Lower bounds from spin-reflection positivity for a 12-site piece of the triangular lattice in the attractive Hubbard model

The sites, with one orbital each, lie on a triangular grid:

       1   2
     3
   4   5       6
 7   8   9  10  11
      12

The 17 nearest-neighbour bonds are 1–2, 3–4–5, 7–8–9–10–11, 1–3, 3–5, 4–7, 4–8, 5–8, 5–9, 6–10, 6–11, 8–12 and 9–12. The Hamiltonian is H = −t Σ hᵢⱼ + U Σ nᵢ↑nᵢ↓, where hᵢⱼ = Σσ (c†ᵢσ cⱼσ + h.c.) hops along a bond. Here t = 1 and U = −8, so energies are in units of t.

E(N) is the lowest energy of this finite lattice model with N electrons. We certify E(12) and its even neighbours.

Bounds are rounded outwards (lower ones down, upper ones up), unless marked ≈. Differences and percentages come from the printed numbers.

Every multiplet of 12 electrons has a state with six of each spin. Its amplitudes form a 924×924 matrix W, indexed by the up and down occupations a and b. H acts as L(W) = TW + WT + D∘W, where T is the one-body operator for six spinless fermions, ∘ multiplies entries and D(a, b) = −8a·b. So D is minus a Gram matrix.

Replacing a Hermitian W by |W| can't raise that term and changes no other, so some lowest state has W₀ ⪰ 0 (Lieb). If W ≻ 0 and L(W) ⪰ eW, then E(12) tr(W₀W) = tr(W₀L(W)) ≥ e tr(W₀W). This matrix form of Barta's bound needs only 924×924 factorizations for 853,776 amplitudes. The one-electron levels are −3.517, −2.156, −1.562, −1, −0.510, 0.385, 0.661, 1, 1.156, 1.581, 1.898 and 2.063. W = 1 has L(W) = 2T − 48, so the lowest six give e ≈ 2×(−8.360) − 48 = −64.720. The best determinant found gives −51.44159 and a converged Lanczos vector −53.01524. Errors below are measured from the latter, as shares of the correlation energy between the two, 1.57365.

The matrix exp(−βT) is a number-projected BCS state, and multiplying its entries by exp(−gD), a Gutzwiller factor, keeps it positive. With tr W² = 1 and δ = 10⁻⁷ added to the diagonal, the largest e and the Rayleigh quotient bracket E(12) (a dash is below −200):

β | g = 0 | g = 0.05 | g = 0.1 | g = 0.2 | g = 0.3
0.1 | [−59.1, −50.9] | [−60.7, −50.1] | [−61.9, −49.5] | [−64, −48.7] | [−65, −48.3]
0.2 | [−55.1, −52.19] | [−57.5, −51.5] | [−59.5, −50.6] | [−62.1, −49.3] | [−64, −48.6]
0.3 | [−69, −52.25] | [−55.1, −52.27] | [−57.5, −51.5] | [−61.0, −49.9] | [−62.9, −48.9]
0.5 | [−135, −50.6] | [−62.0, −52.44] | [−54.6, −52.47] | [−59.0, −50.7] | [−61.9, −49.4]
1 | [–, −46.3] | [−89, −50.6] | [−60.4, −52.50] | [−56.7, −51.8] | [−60.2, −50.1]
2 | [–, −43.3] | [−110, −48.4] | [−71, −51.4] | [−61.3, −52.09] | [−61.3, −50.4]

The best lower bound here, at β = 0.5 and g = 0.1, errs by 101%, and the best upper bound, at β = 1 and g = 0.1, by 33%. Lanczos vectors grown from W = 1 needn't be positive, so δ is tuned for their lower bounds.

steps | least eigenvalue of W | δ | E(12) ≥ | error | E(12) ≤ | error
4 | −0.005 | 0.03 | −55.82 | 178% | −52.395 | 39%
8 | −0.009 | 0.03 | −56.58 | 227% | −52.840 | 11%
12 | −0.007 | 0.1 | −59.02 | 382% | −52.955 | 3.8%
16 | −0.005 | 0.03 | −59.84 | 434% | −52.994 | 1.3%
24 | −6×10⁻⁴ | 0.003 | −58.23 | 331% | −53.0104 | 0.31%
32 | −6×10⁻⁴ | 0.003 | −57.18 | 265% | −53.0141 | 0.072%
48 | −7×10⁻⁵ | 3×10⁻⁴ | −56.11 | 197% | −53.01519 | 0.0032%

After 177 Lanczos steps, W's eigenvalues begin 0.390, 0.262, 0.203, 0.188 and 0.179. With δ = 10⁻¹⁰ it proves −53.01526 ≤ E(12) ≤ −53.01524, in 12 s. Other sectors go the same way.

N | size of W | free electrons | E(N) ≥ | E(N) ≤ | E(N) − E(N − 2)
6 | 220 | −14.470 | −28.4762 | −28.4761 | –
8 | 495 | −16.470 | −37.0242 | −37.0241 | [−8.5481, −8.5479]
10 | 792 | −17.490 | −45.2201 | −45.2200 | [−8.1960, −8.1958]
12 | 924 | −16.720 | −53.0153 | −53.0152 | [−7.7953, −7.7951]
14 | 792 | −15.398 | −60.6687 | −60.6686 | [−7.6535, −7.6533]
16 | 495 | −13.398 | −68.1051 | −68.1050 | [−7.4365, −7.4363]

So at N = 12 the next pair costs 0.1416 to 0.1420 more than the last, against 0.552 for free electrons.